Free energy of a spin-1 Heisenberg cluster on a ring of 5

Quantum spins a, b, c, d, e of size 1 have H = ΣJ S·S′ = a·b + b·c + c·d + d·e + 2 a·e. With ħ and Boltzmann's constant 1, bound F = −T ln Z at T = 2.

Bounds are rounded outwards (lower ones down, upper ones up), and the gaps between them come from the printed numbers.

There are 3⁵ = 243 states. With X = S(S + 1) = 2, the means mₙ of Hⁿ over them are m₁ = 0, m₂ = ΣJ²XX′/3 = (4×2² + 4×2²)/3 = 32/3 and, with no triangles, m₃ = −ΣJ³XX′/6 = −(4×2² + 8×2²)/6 = −8. Exact integer traces give the next ones as 2416/9, −13280/27, 84376/9, −2253496/81.

Adding angular momenta, b·(a + c) ≥ −3, 2 a·e ≥ −4 and d·(c + e) ≥ −3, so H ≥ −10. Parallel spins give the ceiling 6.

Z/243 is the mean over the spectrum of φ(x) = exp(−(1/2)x), whose derivatives alternate in sign. A Gauss, Radau or Lobatto rule replaces the spectrum by a few weighted nodes with the same first K moments. It fixes none, one or both of those two ends as nodes, and the others are the roots of an orthogonal polynomial. By Hermite's remainder it overestimates Z if it has a node at −10, and otherwise underestimates it.
K = 2: Radau gives (8/83) φ(−10) + (75/83) φ(16/15) ≈ 14.305 + 0.530, so F ≥ −16.381.
   Radau gives (27/35) φ(−16/9) + (8/35) φ(6) ≈ 1.876 + 0.011, so F ≤ −12.256.
K = 3: Lobatto gives (179/4128) φ(−10) + 0.7917 φ(−26/37) + (491/2976) φ(6) ≈ 6.436 + 1.125 + 0.008, so F ≥ −15.035.
   Gauss, from the roots of 12x² + 9x − 128, gives 0.442965 φ((−9 − 5√249)/24) + 0.557035 φ((−9 + 5√249)/24) ≈ 2.7648 + 0.1299, so F ≤ −13.111.
K = 4: Radau, from the roots of 1473x² − 1404x − 13036, gives 0.018044 φ(−10) + 0.53870 φ(−2.5362) + 0.4433 φ(3.489) ≈ 2.678 + 1.915 + 0.077, so F ≥ −14.069.
   Radau, from the roots of 537x² + 1908x − 3052, gives 0.27919 φ(−4.7497) + 0.6243 φ(1.197) + (669/6932) φ(6) ≈ 3.001 + 0.343 + 0.005, so F ≤ −13.403.
K = 5: Lobatto, from the roots of 11838x² + 24299x − 79762, gives 0.0083165 φ(−10) + 0.35928 φ(−3.8176) + 0.5525 φ(1.765) + 0.07995 φ(6) ≈ 1.2343 + 2.4233 + 0.2286 + 0.0040, so F ≥ −13.704.
   Gauss, from the roots of 6021x³ + 8310x² − 145296x − 40472, gives 0.180897 φ(−5.52656) + 0.5583 φ(−0.2751) + 0.2608 φ(4.421) ≈ 2.8675 + 0.6406 + 0.0286, so F ≤ −13.512.
K = 6: Radau, from the roots of x³ − 0.613260x² − 22.2315x + 10.9200, gives 0.004373 φ(−10) + 0.2536 φ(−4.660) + 0.5413 φ(0.4899) + 0.2007 φ(4.784) ≈ 0.649 + 2.606 + 0.424 + 0.018, so F ≥ −13.602.
   Radau, from the roots of x³ + 5.374x² − 9.943x − 29.42, gives 0.1101 φ(−6.212) + 0.4219 φ(−1.797) + 0.4059 φ(2.635) + 0.06211 φ(6) ≈ 2.459 + 1.036 + 0.109 + 0.003, so F ≤ −13.551.

Twenty traces took 0.02 s. Gaps are relative to −T ln 243 − F, which is 2.58 at the last row's midpoint, and K = 11 is skipped.
K | F ≥ | F ≤ | gap
6 | −13.602 | −13.551 | 2.0%
7 | −13.5693 | −13.5597 | 0.37%
8 | −13.5640 | −13.5620 | 0.078%
9 | −13.56262 | −13.56233 | 0.011%
10 | −13.562465 | −13.562414 | 0.0020%
12 | −13.56242482 | −13.56242397 | 3.3×10⁻⁵%
For the lower bound at K = 6, the bond-by-bond floor −12 gives −13.631, and the floor −7.91 from a certified diagonalization gives −13.578.

The susceptibility has χT = tr M²e^(−H/T)/Z, with M = ΣSᶻ. The same rules bound that trace, on the spectrum weighted by M², and it is divided by the opposite bound on Z. The mean of M² over all states is ΣX/3 = 10/3, that of M²H is (2/9)ΣJXX′ = 16/3, and higher powers of H give 1088/27, 3392/27, 80960/81, 33008/9. With K = 12:
T | F ≥ | F ≤ | χT ≥ | χT ≤
8 | −44.626 | −44.625 | 2.709 | 2.710
4 | −23.334 | −23.333 | 2.187 | 2.188
2 | −13.563 | −13.562 | 1.464 | 1.465
1 | −9.684 | −9.682 | 0.815 | 0.818
1/2 | −8.46 | −8.36 | 0.36 | 0.63